Ground state of 20 particles with the inverse-cube repulsion 1/r³ in an annulus

20 identical classical particles are confined to the flat annulus 0.5 ≤ ρ ≤ 1. Each of the 190 pairs adds v = 1/r³, with r the straight-line distance. Enclose the lowest energy E₀ over all configurations.

Bounds, including the cost of any other n, are rounded outwards (lower ones down, upper ones up). Gaps come from the printed bounds.

The tangent in r² at r = 1.45 gives v ≥ 0.82004 − 0.23402r² (rounded outwards). All points lie in a ball of squared radius 1, so Σ_pairs r² ≤ 400, and E₀ ≥ 62. A regular 20-gon at ρ = 1 has the distances 0.313, 0.618, 0.908, 1.176, 1.414, 1.618, 1.782, 1.902, 1.975, 2. Unrounded, they give v = 32.65, 4.236, 1.336, 0.6155, 0.3536, 0.2361, 0.1767, 0.1453, 0.1297, 0.1250, so E₀ ≤ 799.

The best of 600 numerical descents (2 mirror lines), with its particles grouped by ρ, and with distances and energies from the unrounded positions:
particles | ρ | azimuths φ (°) | nearest r | Σv within
6 | 0.5 | 30 90 150 210 270 330 | 0.5 | 60.238
14 | 1 | 0 26 51 77 103 129 154 180 206 231 257 283 309 334 | 0.443 | 196.330
Pairs between rows add 158.745. The total, verified and rounded up, gives E₀ ≤ 415.32.

Let K(x, x′) = Σ_m K_m(ρ, ρ′) cos m(φ − φ′). If each K_m is a positive semidefinite form in a few functions of ρ, then Σ_ij K, with i = j included, is a sum of squares. Subtracting it and sharing the one-body terms among the pairs gives E₀ ≥ 190 min [v − 2K(x, x′) + W(x) + W(x′)] with W = −K(x, x)/19. With functions adapted to the trial configuration above, a semidefinite program picks K at sampled positions, and the minimum is then bounded rigorously on small cells that cover all positions. Its dual, the relaxed optimum, is a pair distribution that no configuration need have. The table gives its (uncertified) particle count and mean ρ in zones cut midway between the rows above. Gaps are relative to 20a|v′(a)| = 685, with a = 0.444 the median nearest distance.
functions for m = 0, 1, … | relaxed optimum | lower bound | gap | seconds
3 2 1 1 1 | 1.91 at 0.51, 18.09 at 1 | 243 | 25% | 3.4
3 2 2 2 1 1 1 1 | 4.82 at 0.5, 15.18 at 1 | 357.5 | 8.4% | 4.2
4 3 3 3 3 2 2 2 1 1 1 1 | 6 at 0.5, 14 at 1 | 412.46 | 0.42% | 6.3
6 5 4 4 4 4 4 3 3 3 2 2 2 1 1 1 1 | 6.01 at 0.5, 13.99 at 1 | 414.86 | 0.067% | 5.9
7 6 6 6 6 6 5 5 5 5 4 4 4 3 3 3 2 2 2 1 1 1 1 1 | 6.01 at 0.5, 13.99 at 1 | 414.98 | 0.050% | 6.6

A harmonic costs nothing on a thin ring where its own sum vanishes. On the trial's largest row, the unrounded angles give Σ_ij cos m(φ − φ′) = 0, 6×10⁻⁵, 0, 3×10⁻⁷, 0, 0.01, 0, 0.01, 0, 3×10⁻⁶, 0, 0.002, 0, 195.91 for m = 1 to 14. Most of the best kernel's gap of 0.34 is lost in passing from sampled positions to whole cells.

The number n of particles with ρ < 0.75 is 6 in the trial and 6.01 in the best kernel's relaxed optimum. Once n is fixed, pairs with two, one or no particles there can have separate minima. For n = 6 a new kernel gives 15 × 1.47025 + 84 × 2.25672 + 91 × 2.23587 ≥ 415.08. One more kernel is made for n = 0 to 5 together and one for n = 7 to 20 together (25 s in all), and each n takes the best bound from any kernel, the earlier ones included:
n | E, at least
0 to 3 | 477.64
4 | 453.92
5 | 428.63
6 | 415.08
7 | 425.01
8 | 443.38
9 to 20 | 460.88
Every ground state thus has n = 6, and any other n costs at least 9.6 more. In all, 415.08 ≤ E₀ ≤ 415.32, a gap of 0.035% against the tangent's 52%.